Density-matrix bounds for HPCS as C–P–H bends, (6e, 5o)

The model geometry is planar Cs, with these bond lengths in Å: C–S 1.55; C–P 1.66; P–H 1.40. Angles: S–C–P 180°, H–P–C 94°. From there the angle C–P–H is set to θ = 75°, 90°, 105°, 120°, 135°, 150° and 165°, the two arms turning rigidly in the molecular plane. At each point H is the Coulomb Hamiltonian of 6 electrons in the 5 natural orbitals of a ¹A′ CASSCF/def2-SVP solution, with 16 inner orbitals (14 a′, 2 a″) kept full. This finite model is defined by its integrals in double precision, and its lower bounds say nothing about the continuum.

Orbitals at 90° (Cs labels; main atomic weights):
1 (a″): π(C–S); S 3p 76%, C 2p 24%
2 (a′): in-plane π(C–S); S 3p 62%, C 2p 37%
3 (a″): π(C–P); P 3p 62%, C 2p 28%
4 (a″): π*(C–S, C–P); C 2p 47%, P 3p 38%
5 (a′): in-plane π*(C–S); C 2p 58%, S 3p 37%

E(θ) is H's lowest singlet eigenvalue, in millihartree (mEh) from −776.389 hartree. The correlation energy will mean its depth below the restricted Hartree–Fock solution of H that is reached from Φ, the closed-shell determinant of these orbitals with most weight in that state. How do the lower bounds hold up along this path, and do MP2 or coupled cluster fall below them?

Energy bounds are rounded outwards (lower ones down, upper ones up), and MP2, CCSD and CCSD(T) energies towards E. The bounds' gaps, and the percentages that follow, come from the printed numbers.

⟨H⟩ is linear in the one- and two-electron density matrices (the moments), so its minimum under conditions that every state obeys is a lower bound, here certified in interval arithmetic. The minimizing moments are called the optimum. With annihilators a, occupations n = a†a and their total N, ⟨B†B⟩ ≥ 0 for any linear combination B of monomials aa (D), a†a† (Q) or a†a (G). For aaa (T1) or a†aa (T2), the three-electron terms cancel in ⟨B†B + BB†⟩ ≥ 0. The moments are spin-invariant, and obey the sum rules ⟨X(N − 6)⟩ = ⟨XS_z⟩ = 0 for X = 1 or a†a.

Full CI gives the trial state Ψ (¹A′), which is numerically exact, so the gaps below are the lower bounds' own slack.
θ | natural occupations | weight of Φ | correlation energy | E ≤
75° | 1.97 1.93 1.92 0.10 0.07 | 0.92 | 58.5 | −50.350
90° | 1.97 1.92 1.92 0.11 0.08 | 0.91 | 60.8 | −61.111
105° | 1.98 1.92 1.91 0.11 0.08 | 0.91 | 61.9 | −57.717
120° | 1.98 1.92 1.91 0.11 0.08 | 0.91 | 62.3 | −41.953
135° | 1.98 1.92 1.91 0.11 0.08 | 0.91 | 61.9 | −16.249
150° | 1.97 1.93 1.92 0.11 0.07 | 0.91 | 60.1 | 15.508
165° | 1.97 1.94 1.92 0.10 0.06 | 0.92 | 55.8 | 45.347

Lower bounds, with each gap as a share of the correlation energy:
θ | DQ | DQG | DQG+T1 | DQG+T1+T2
75° | −138.1 (150%) | −52.56 (3.8%) | −51.496 (2.0%) | −50.451 (0.17%)
90° | −150.6 (147%) | −63.49 (3.9%) | −62.369 (2.1%) | −61.233 (0.20%)
105° | −147.3 (145%) | −60.19 (4.0%) | −59.036 (2.1%) | −57.850 (0.21%)
120° | −131.1 (143%) | −44.46 (4.0%) | −43.295 (2.2%) | −42.089 (0.22%)
135° | −104.6 (143%) | −18.74 (4.0%) | −17.577 (2.1%) | −16.382 (0.21%)
150° | −71.0 (144%) | 13.10 (4.0%) | 14.253 (2.1%) | 15.388 (0.20%)
165° | −37.6 (149%) | 43.17 (3.9%) | 44.240 (2.0%) | 45.248 (0.18%)
mean seconds | 0.01 | 0.02 | 0.04 | 0.1

Next is the DQG optimum, uncertified. An eigenvalue is the least value of a condition's mean square over B with coefficients of norm 1 (– if above −10⁻⁵).
θ | DQG gap | largest difference from Ψ's occupations | T1 eigenvalue | T2 eigenvalue | gap closed by T1
75° | 2.21 | 0.010 | −0.0067 | −0.0098 | 48%
90° | 2.379 | 0.011 | −0.0072 | −0.011 | 47%
105° | 2.473 | 0.011 | −0.0073 | −0.011 | 47%
120° | 2.507 | 0.012 | −0.0073 | −0.011 | 46%
135° | 2.491 | 0.011 | −0.0072 | −0.011 | 47%
150° | 2.408 | 0.011 | −0.0070 | −0.010 | 48%
165° | 2.177 | 0.0095 | −0.0058 | −0.0083 | 49%

At 90°, Ψ has the leading weights |22200⟩ 0.910, |22020⟩ 0.039, |20202⟩ 0.027 (digits are occupations of that point's natural orbitals, in order). The DQG optimum violates T1, for example on orbitals 1 [π(C–S)], 2 [in-plane π(C–S)], 3 [π(C–P)], 4 [π*(C–S, C–P)] and 5 [in-plane π*(C–S)]. Take B₁ = a₅↑a₃↓a₁↑, B₂ = a₄↑a₃↓a₂↑ and B₃ = a₅↓a₅↑a₂↑ (braces are anticommutators).
rounded mean of | Ψ | DQG
{B₁†, B₁} = n₁↑n₃↓n₅↑ + (1−n₁↑)(1−n₃↓)(1−n₅↑) = 1 − n₁↑ − n₃↓ − n₅↑ + n₁↑n₃↓ + n₁↑n₅↑ + n₃↓n₅↑ | 0.0336 | 0.0370
{B₂†, B₂} = n₂↑n₃↓n₄↑ + (1−n₂↑)(1−n₃↓)(1−n₄↑) | 0.0082 | 0.0099
{B₃†, B₃} = n₂↑n₅↑n₅↓ + (1−n₂↑)(1−n₅↑)(1−n₅↓) | 0.0004 | 0.0017
{B₁†, B₂} = [n₃↓ + (1−n₃↓)]a†₁↑a†₅↑a₄↑a₂↑ = a†₁↑a†₅↑a₄↑a₂↑ | 0.0157 | 0.0186
{B₁†, B₃} = −[n₅↑ + (1−n₅↑)]a†₁↑a†₃↓a₅↓a₂↑ = −a†₁↑a†₃↓a₅↓a₂↑ | 0.0000 | 0.0024
{B₂†, B₃} = [n₂↑ + (1−n₂↑)]a†₃↓a†₄↑a₅↓a₅↑ = a†₃↓a†₄↑a₅↓a₅↑ | 0.0000 | −0.0050
For B = B₁ − 2B₂ − 2B₃, the last column gives ⟨B†B + BB†⟩ = 0.0370 + 4×0.0099 + 4×0.0017 − 4×0.0186 − 4×0.0024 − 8×0.0050 = −0.0406, against 0.0052 in Ψ. Alone, this 3×3 block gives E ≥ −63.32, closing 7.1% of the gap.

That optimum also violates T2, for example on orbitals 3 [π(C–P)], 4 [π*(C–S, C–P)] and 5 [in-plane π*(C–S)]. Take B₁ = a†₅↓a₄↑a₃↑ and B₂ = a†₃↓a₅↑a₃↑.
rounded mean of | Ψ | DQG
{B₁†, B₁} = n₃↑n₄↑(1−n₅↓) + (1−n₃↑)(1−n₄↑)n₅↓ = n₅↓ + n₃↑n₄↑ − n₃↑n₅↓ − n₄↑n₅↓ | 0.0060 | 0.0056
{B₂†, B₂} = n₃↑(1−n₃↓)n₅↑ + (1−n₃↑)n₃↓(1−n₅↑) | 0.0007 | 0.0007
{B₁†, B₂} = [n₃↑ + (1−n₃↑)]a†₃↓a†₄↑a₅↓a₅↑ = a†₃↓a†₄↑a₅↓a₅↑ | 0.0000 | −0.0050
In the last column the cross term's size exceeds the Cauchy–Schwarz limit √(0.0056×0.0007) = 0.0020. For B = B₁ + B₂, ⟨B†B + BB†⟩ = 0.0056 + 0.0007 − 2×0.0050 = −0.0037, against 0.0067 in Ψ. Alone, this 2×2 block gives E ≥ −63.41, closing 3.4% of the gap.

At 120°, where the DQG gap is largest in mEh, Ψ has the leading weights |22200⟩ 0.907, |22020⟩ 0.041, |20202⟩ 0.029. The DQG optimum violates T1, for example on orbitals 1 [π(C–S)], 2 [in-plane π(C–S)], 3 [π(C–P)], 4 [π*(C–S, C–P)] and 5 [in-plane π*(C–S)]. Take B₁ = a₅↑a₃↓a₁↑, B₂ = a₄↑a₃↓a₂↑ and B₃ = a₅↓a₅↑a₂↑.
rounded mean of | Ψ | DQG
{B₁†, B₁} = n₁↑n₃↓n₅↑ + (1−n₁↑)(1−n₃↓)(1−n₅↑) = 1 − n₁↑ − n₃↓ − n₅↑ + n₁↑n₃↓ + n₁↑n₅↑ + n₃↓n₅↑ | 0.0354 | 0.0387
{B₂†, B₂} = n₂↑n₃↓n₄↑ + (1−n₂↑)(1−n₃↓)(1−n₄↑) | 0.0078 | 0.0093
{B₃†, B₃} = n₂↑n₅↑n₅↓ + (1−n₂↑)(1−n₅↑)(1−n₅↓) | 0.0004 | 0.0020
{B₁†, B₂} = [n₃↓ + (1−n₃↓)]a†₁↑a†₅↑a₄↑a₂↑ = a†₁↑a†₅↑a₄↑a₂↑ | 0.0156 | 0.0185
{B₁†, B₃} = −[n₅↑ + (1−n₅↑)]a†₁↑a†₃↓a₅↓a₂↑ = −a†₁↑a†₃↓a₅↓a₂↑ | 0.0000 | 0.0024
{B₂†, B₃} = [n₂↑ + (1−n₂↑)]a†₃↓a†₄↑a₅↓a₅↑ = a†₃↓a†₄↑a₅↓a₅↑ | 0.0000 | −0.0052
For B = B₁ − 2B₂ − 2B₃, the last column gives ⟨B†B + BB†⟩ = 0.0387 + 4×0.0093 + 4×0.0020 − 4×0.0185 − 4×0.0024 − 8×0.0052 = −0.0413, against 0.0058 in Ψ. Alone, this 3×3 block gives E ≥ −44.28, closing 7.2% of the gap.

That optimum also violates T2, for example on orbitals 3 [π(C–P)], 4 [π*(C–S, C–P)] and 5 [in-plane π*(C–S)]. Take B₁ = a†₅↓a₄↑a₃↑ and B₂ = a†₃↓a₅↑a₃↑.
rounded mean of | Ψ | DQG
{B₁†, B₁} = n₃↑n₄↑(1−n₅↓) + (1−n₃↑)(1−n₄↑)n₅↓ = n₅↓ + n₃↑n₄↑ − n₃↑n₅↓ − n₄↑n₅↓ | 0.0057 | 0.0053
{B₂†, B₂} = n₃↑(1−n₃↓)n₅↑ + (1−n₃↑)n₃↓(1−n₅↑) | 0.0007 | 0.0006
{B₁†, B₂} = [n₃↑ + (1−n₃↑)]a†₃↓a†₄↑a₅↓a₅↑ = a†₃↓a†₄↑a₅↓a₅↑ | 0.0000 | −0.0052
In the last column the cross term's size exceeds the Cauchy–Schwarz limit √(0.0053×0.0006) = 0.0018. For B = B₁ + B₂, ⟨B†B + BB†⟩ = 0.0053 + 0.0006 − 2×0.0052 = −0.0045, against 0.0064 in Ψ. Alone, this 2×2 block gives E ≥ −44.36, closing 4.0% of the gap.

At 165°, Ψ has the leading weights |22200⟩ 0.921, |22020⟩ 0.036, |20202⟩ 0.018. The DQG optimum violates T1, for example on orbitals 1 [π(C–S)], 3 [mixed π] and 4 [π*(C–S, C–P)]. Take B₁ = a₃↓a₃↑a₁↑ and B₂ = a₄↓a₄↑a₁↑.
rounded mean of | Ψ | DQG
{B₁†, B₁} = n₁↑n₃↑n₃↓ + (1−n₁↑)(1−n₃↑)(1−n₃↓) = 1 − n₁↑ − n₃↑ − n₃↓ + n₁↑n₃↑ + n₁↑n₃↓ + n₃↑n₃↓ | 0.9478 | 0.9488
{B₂†, B₂} = n₁↑n₄↑n₄↓ + (1−n₁↑)(1−n₄↑)(1−n₄↓) | 0.0379 | 0.0351
{B₁†, B₂} = [n₁↑ + (1−n₁↑)]a†₃↑a†₃↓a₄↓a₄↑ = a†₃↑a†₃↓a₄↓a₄↑ | −0.1860 | −0.1882
In the last column the cross term's size exceeds the Cauchy–Schwarz limit √(0.9488×0.0351) = 0.1825. For B = B₁ + 5B₂, ⟨B†B + BB†⟩ = 0.9488 + 25×0.0351 − 10×0.1882 = −0.0557, against 0.0353 in Ψ. Alone, this 2×2 block, the better of two tried, gives E ≥ 43.29, closing 5.5% of the gap.

MP2, CCSD (iterated from the CISD amplitudes) and CCSD(T) are floating-point values for the same H, on the restricted Hartree–Fock solution that Φ relaxes to.
θ | HOMO–LUMO gap (hartree) | MP2 | CCSD | CCSD(T)
75° | 0.41 | −31.9 | −47.7 | −49.65
90° | 0.41 | −41.2 | −58.6 | −60.41
105° | 0.40 | −37.1 | −55.3 | −57.03
120° | 0.40 | −21.1 | −39.6 | −41.29
135° | 0.40 | 4.2 | −13.8 | −15.58
150° | 0.40 | 34.6 | 18.1 | 16.19
165° | 0.40 | 61.9 | 48.0 | 46.01
All the values shown lie above the upper bounds, and so above E.

One point's lower bound and another's upper bound enclose E(165°) − E(90°), which the trial energies put at 106.458.
conditions | at least | at most | width over that
DQG | 43.17 − (−61.111) = 104.281 | 45.347 − (−63.49) = 108.837 | 4.3%
DQG+T1 | 44.240 − (−61.111) = 105.351 | 45.347 − (−62.369) = 107.716 | 2.2%
DQG+T1+T2 | 45.248 − (−61.111) = 106.359 | 45.347 − (−61.233) = 106.58 | 0.21%
DQG proves that 90° is the lowest of these points in this orbital space, whereas DQ cannot rule out 75°, 105°, 120°, 135° or 150°.